Which solvable potential comes closest to a potential that changes its power?

In the continuum in three dimensions, H = −∇² + V(r) (ħ = 1, mass ½), with V(r) = 4r⁴/(1 + r²). With n radial nodes, bound the levels (n = 2, ℓ = 1), (n = 0, ℓ = 4), (n = 0, ℓ = 6) and (n = 2, ℓ = 3) by pointwise comparison with solvable potentials. Errors, in brackets, are relative to the kinetic energy.

Bounds are rounded outwards (lower ones down, upper ones up). Errors and the gap come from the printed numbers.

Let U be V plus the centrifugal term. If U − W ≥ c everywhere, min–max puts each level above c plus W's level, and U − W ≤ c puts it below. Each c is proved in interval arithmetic, for rounded parameters. Only some of the forms tried are listed. On each side the last is the best, leaving aside any that barely improves on a simpler one. Errors are measured from the middle of the node count's interval.

For n = 2, ℓ = 1, U = 4r⁴/(1 + r²) + 2/r², and a validated node count gives 23.404 < E < 23.405, with a kinetic energy near 12.7.
- The oscillator form, W = s(s − 1)/r² + b²r², has the level b(4n + 2s + 1). With s = 2 and b = 1.95: W = 2/r² + 3.8025r² and U − W ≥ −2.42, tightest at r ≈ 1.9. Adding 1.95·13 ≈ 25.350 gives E ≥ 22.93 (3.7%).
- From below, the search found no gain from moving s away from 2 in the oscillator form.
- Oscillator, with s = 2 and b = 2: W = 2/r² + 4r² and U − W ≤ 0, tightest at r = 0. Adding 2·13 ≈ 26.00 gives E ≤ 26.0 (20%).
- Pseudoharmonic, with s = 2.27 and b = 2: W = 2.8829/r² + 4r² and U − W ≤ −2.875, tightest at r ≈ 0.94. Adding 2·13.54 ≈ 27.080 gives E ≤ 24.21 (6.3%).
The gap is 10%. This is how far the two best curves lie from U:
r | 0.34 | 0.62 | 1.9 | 2.4 | 2.8
probability inside r | 2% | 15% | 48% | 84% | 98%
oscillator, below | 2.03 | 1.39 | 0.0007 | 0.15 | 0.42
pseudoharmonic, above | 5.18 | 0.53 | 0.50 | 0.69 | 0.79

For n = 0, ℓ = 4, U = 4r⁴/(1 + r²) + 20/r², and a validated node count gives 19.1572 < E < 19.1573, with a kinetic energy near 10.6.
- The Coulomb form, W = s(s − 1)/r² − b/r, has the level −b²/(2n + 2s)². With s = 5 and b = 30.8: W = 20/r² − 30.8/r and U − W ≥ 26.61, tightest at r ≈ 1.6. Adding −(30.8/10)² ≈ −9.49 gives E ≥ 17.1 (19%).
- Oscillator, with s = 5 and b = 1.93: W = 20/r² + 3.7249r² and U − W ≥ −2.178, tightest at r ≈ 1.7. Adding 1.93·11 ≈ 21.230 gives E ≥ 19.05 (1.0%).
- Oscillator, with s = 5 and b = 2: W = 20/r² + 4r² and U − W ≤ 0, tightest at r = 0. Adding 2·11 ≈ 22.00 gives E ≤ 22.0 (27%).
- Pseudoharmonic, with s = 5.21 and b = 2: W = 21.9341/r² + 4r² and U − W ≤ −3.6287, tightest at r ≈ 1.5. Adding 2·11.42 ≈ 22.8400 gives E ≤ 19.212 (0.52%).

For n = 0, ℓ = 6, U = 4r⁴/(1 + r²) + 42/r², and a validated node count gives 26.9060 < E < 26.9061, with a kinetic energy near 14.7.
- Coulomb, with s = 7 and b = 51.7: W = 42/r² − 51.7/r and U − W ≥ 38.51, tightest at r ≈ 1.9. Adding −(51.7/14)² ≈ −13.64 gives E ≥ 24.8 (14%).
- Oscillator, with s = 7 and b = 1.96: W = 42/r² + 3.8416r² and U − W ≥ −2.5665, tightest at r ≈ 2.0. Adding 1.96·15 ≈ 29.4000 gives E ≥ 26.833 (0.50%).
- Oscillator, with s = 7 and b = 2: W = 42/r² + 4r² and U − W ≤ 0, tightest at r = 0. Adding 2·15 ≈ 30.00 gives E ≤ 30.0 (21%).
- Pseudoharmonic, with s = 7.18 and b = 2: W = 44.3724/r² + 4r² and U − W ≤ −3.7886, tightest at r ≈ 1.8. Adding 2·15.36 ≈ 30.7200 gives E ≤ 26.932 (0.18%).

For n = 2, ℓ = 3, U = 4r⁴/(1 + r²) + 12/r², and a validated node count gives 31.119 < E < 31.120, with a kinetic energy near 16.7.
- Oscillator, with s = 4 and b = 1.96: W = 12/r² + 3.8416r² and U − W ≥ −2.567, tightest at r ≈ 2.0. Adding 1.96·17 ≈ 33.320 gives E ≥ 30.75 (2.2%).
- Oscillator, with s = 4 and b = 2: W = 12/r² + 4r² and U − W ≤ 0, tightest at r = 0. Adding 2·17 ≈ 34.00 gives E ≤ 34.0 (17%).
- Pseudoharmonic, with s = 4.23 and b = 2: W = 13.6629/r² + 4r² and U − W ≤ −3.495, tightest at r ≈ 1.4. Adding 2·17.46 ≈ 34.920 gives E ≤ 31.43 (1.9%).

By these comparisons, the step from (n = 0, ℓ = 4) up to (n = 2, ℓ = 1) is between 3.7 and 5.2, which proves their order.